An infinite doubly bridged ribbon of SiTe₂, with a cell of 6.8 bohr and model ions

The chain runs along x with period a = 6.8 bohr, and each cell holds Si at (0, 0, 0) and Te at ±(1/2, 3.3, 0), given as (x/a, y, z) with y and z in bohr. The atoms are clamped model ions, with Z = 4, r_c = 1 for Si, and Z = 6, r_c = 1 for Te. They repel as point charges, and attract an electron by −Z[erf(2r/r_c + 2) + erf(2r/r_c − 2)]/2r. Electrons, N = 16 per cell, move in all of three-dimensional space with kinetic energy p²/2 and repulsion 1/r (atomic units). Bound the ground-state energy per cell, e, in the limit of long periodic supercells. Then do the same for a second geometry (chain of edge-sharing tetrahedra), with N = 32. That chain runs along x with period a = 12.2 bohr, and each cell holds Si at ±(1/4, 0, 0) and Te at ±(0, 3.6, 0), ±(1/2, 0, 3.6), given as (x/a, y, z) with y and z in bohr.

Bounds are rounded outwards (lower ones down, upper ones up). Gaps, percentages and bounds on energy differences come from the printed numbers.

From below. Replace the repulsion by erf(r/s)/r with s = 1.7, which is smaller and has a positive Fourier transform. Its energy then lies above its tangent at any reference charge (Onsager). Neutralize each ion by Gaussian clouds ∝ exp(−r²/w²), with the charges Si 4 (w = 2.2); Te 6 (w = 2). The electrons become independent, and a cloud of charge q adds q erf(r/√(w² + s²))/r to its ion's potential, which makes it short-ranged:

r | 0.5 | 1 | 2 | 3 | 5
Si | 0.98 | −0.44 | −0.61 | −0.17 | −0.0088
Te | 1.6 | −0.54 | −0.84 | −0.21 | −0.0085

The constants per cell are −N/(s√π) = −5.310 for the electrons' self-energy, −14.856 for the clouds', and 1.102 from the leftover repulsions Σqq′ erfc(d/√(w² + w′² + s²))/d between sites at distance d. They come from these pairs, at unrounded d:

pair | d | number per cell | energy
Si–Te | 4.738 | 4 | 1.021
Te–Te | 6.600 | 1 | 0.026
Si–Si | 6.800 | 1 | 0.016
Te–Te | 6.800 | 2 | 0.038
others | – | – | 0.0005

Neumann walls can only lower the levels, so cut space at a centred tube of cross-section 18 × 11. Outside it the potential exceeds −0.011, so nothing there lies below the Fermi level, −0.141. Each screened ion's potential is negative from the walls on, so adding its mirror images lowers the potential inside and makes it periodic. Those bands are certified with 2701 cosine and plane waves, where a Schur complement for the others costs 0.0080, and on 20 k-points, where concavity in k costs 0.0043. With both allowances they sum to at least −5.072, and the occupied ones, with all but the farthest waves' part of that complement, are:

band | parity | near k = 0 | sampled range | electrons | energy
1 | even in y, even in z | −0.610 | −0.610 to −0.552 | 2 | −1.170
2 | odd in y, even in z | −0.540 | −0.540 to −0.501 | 2 | −1.044
3 | even in y, even in z | −0.335 | −0.450 to −0.335 | 2 | −0.767
4 | odd in y, even in z | −0.195 | −0.321 to −0.195 | 2 | −0.511
5 | even in y, even in z | −0.227 | −0.281 to −0.227 | 2 | −0.530
6 | even in y, odd in z | −0.224 | −0.224 to −0.170 | 2 | −0.401
7 | odd in y, even in z | −0.154 | −0.177 to −0.153 | 2 | −0.329
8 | odd in y, odd in z | −0.172 | −0.172 to −0.141 | 2 | −0.315
The energies total −5.067. Concavity, the farthest waves and rounding take off another 0.005.

From above. Take Bloch orbitals that vanish on the walls (2337 waves, periodic parts frozen around each of 7 k-points). Confining the electric field to the tube can only raise its energy (Thomson), which bounds the electrostatics by an Ewald sum over mirror images, whose cores only repel. The freezing damps exchange at separation r by no more than a factor 1 − (r/26)², and what lies beyond is negative and dropped.

trial state | kinetic | ions and Hartree ≤ | exchange ≤ | e ≤ | time
unpolarized | 6.433 | −22.195 | −4.279 | −20.04 | 5 s

The lower bound depends on the clouds as follows, each with its own s. The sums list the three constants in the order above, and gaps are relative to the trial state's exchange energy.

clouds | s | constants + bands | e ≥ | gap to −20.04, over 4.279 | time
points (w = 0) | 2.6 | −3.472 − 19.096 + 0.206 − 4.496 | −26.86 | 159% | 3 s
Si 4 (w = 2.2); Te 6 (w = 2) | 1.7 | −5.310 − 14.856 + 1.102 − 5.072 | −24.14 | 96% | 3 s

At fixed clouds, s trades two losses, measured here in the best trial state: the dropped repulsion erfc(r/s)/r, mirror images included, and the energy of the density's fluctuations about its mean.

s | dropped repulsion | fluctuations | constants + bands | e ≥
0.77 | 0.369 | 7.76 | −11.723 − 16.674 + 0.615 − 1.237 | −29.02
1.2 | 0.908 | 3.91 | −7.523 − 15.928 + 0.783 − 2.410 | −25.08
1.7 | 1.84 | 2.12 | −5.310 − 14.856 + 1.102 − 5.072 | −24.14
2.1 | 2.79 | 1.42 | −4.299 − 13.936 + 1.467 − 7.749 | −24.52
2.5 | 3.89 | 1.00 | −3.611 − 13.023 + 1.942 − 10.717 | −25.41

The walls can also be moved in. The spreads are the electrons' uncertified rms y and z.

tube | potential outside ≥ | e ≥ (Neumann) | spread | e ≤ (Dirichlet) | spread
14 × 7 | −0.30 | −25.06 | some at the floor | −19.46 | 3.16, 1.26
16 × 9 | −0.061 | −24.20 | 3.21, 1.45 | −19.95 | 3.21, 1.39
18 × 11 | −0.011 | −24.14 | 3.19, 1.43 | −20.04 | 3.23, 1.45

So −24.14 ≤ e ≤ −20.04, a gap of 0.256 per electron. Per cell it is 96% of the trial exchange energy and 20% of the upper bound's size. Narrowing the tube to 14 × 7 costs 0.92 below and 0.58 above, and there the proved floor outside, which is not sharp, limits the Fermi level. At s = 1.7 the two losses make up 44.9% and 51.7% of the gap, and the band sum's allowances 0.3%, which leaves 3.1% for the rest.

The second chain. With s = 1.7 and the clouds Si 4 (w = 2.1); Te 6 (w = 2), the pair terms include 1.918 from 8 Si–Te at 4.718, 0.061 from 2 Si–Si at 6.100, 0.020 from 2 Te–Te at 7.200 and 0.024 from 8 Te–Te at 7.945. In a tube of 18 × 18, the floor outside is −0.0041 and the bands fill to −0.139:

band | parity | near k = 0 | sampled range | electrons | energy
1 | even in y, even in z | −0.594 | −0.594 to −0.572 | 2 | −1.173
2 | even in y, even in z | −0.537 | −0.572 to −0.537 | 2 | −1.103
3 | odd in y, even in z | −0.520 | about −0.520 | 2 | −1.040
4 | even in y, odd in z | −0.520 | about −0.520 | 2 | −1.040
5 | even in y, even in z | −0.406 | −0.406 to −0.357 | 2 | −0.772
6 | even in y, even in z | −0.331 | −0.356 to −0.331 | 2 | −0.678
7 | even in y, even in z | −0.275 | −0.275 to −0.251 | 2 | −0.534
8 | odd in y, even in z | −0.245 | −0.261 to −0.245 | 2 | −0.506
9 | even in y, odd in z | −0.245 | −0.261 to −0.245 | 2 | −0.506
10 | even in y, even in z | −0.200 | −0.250 to −0.200 | 2 | −0.440
11 | even in y, odd in z | −0.205 | −0.205 to −0.196 | 2 | −0.400
12 | odd in y, even in z | −0.205 | −0.205 to −0.196 | 2 | −0.400
13 | even in y, odd in z | −0.175 | −0.175 to −0.157 | 2 | −0.333
14 | odd in y, even in z | −0.175 | −0.175 to −0.157 | 2 | −0.333
15 | odd in y, odd in z | −0.174 | −0.174 to −0.159 | 2 | −0.337
16 | odd in y, odd in z | −0.139 | −0.158 to −0.139 | 2 | −0.293
The energies total −9.888. Concavity, the farthest waves and rounding take off another 0.023.

trial state | kinetic | ions and Hartree ≤ | exchange ≤ | e ≤ | time
unpolarized | 12.649 | −44.309 | −8.582 | −40.24 | 6 s

clouds | s | constants + bands | e ≥ | gap to −40.24, over 8.582 | time
points (w = 0) | 2.6 | −6.944 − 38.191 + 0.424 − 9.089 | −53.80 | 158% | 4 s
Si 4 (w = 2.1); Te 6 (w = 2) | 1.7 | −10.620 − 29.895 + 2.024 − 9.911 | −48.41 | 95% | 4 s

s | dropped repulsion | fluctuations | constants + bands | e ≥
0.77 | 0.730 | 15.5 | −23.447 − 33.600 + 1.100 − 2.228 | −58.18
1.2 | 1.79 | 7.79 | −15.045 − 32.079 + 1.419 − 4.536 | −50.25
1.7 | 3.62 | 4.21 | −10.620 − 29.895 + 2.024 − 9.911 | −48.41
2.1 | 5.48 | 2.81 | −8.597 − 28.026 + 2.723 − 15.245 | −49.15
2.5 | 7.61 | 1.98 | −7.222 − 26.173 + 3.630 − 21.130 | −50.90

tube | potential outside ≥ | e ≥ (Neumann) | spread | e ≤ (Dirichlet) | spread
14 × 14 | −0.12 | −48.66 | 2.68, 2.68 | −39.91 | 2.59, 2.59
16 × 16 | −0.025 | −48.43 | 2.63, 2.63 | −40.18 | 2.63, 2.63
18 × 18 | −0.0041 | −48.41 | 2.62, 2.62 | −40.24 | 2.65, 2.65

So −48.41 ≤ e ≤ −40.24, a gap of 0.255 per electron. Per formula unit (1 in the first cell and 2 in the second), the second energy minus the first lies between −4.17 and 4.02, though the upper bounds alone differ by −0.08.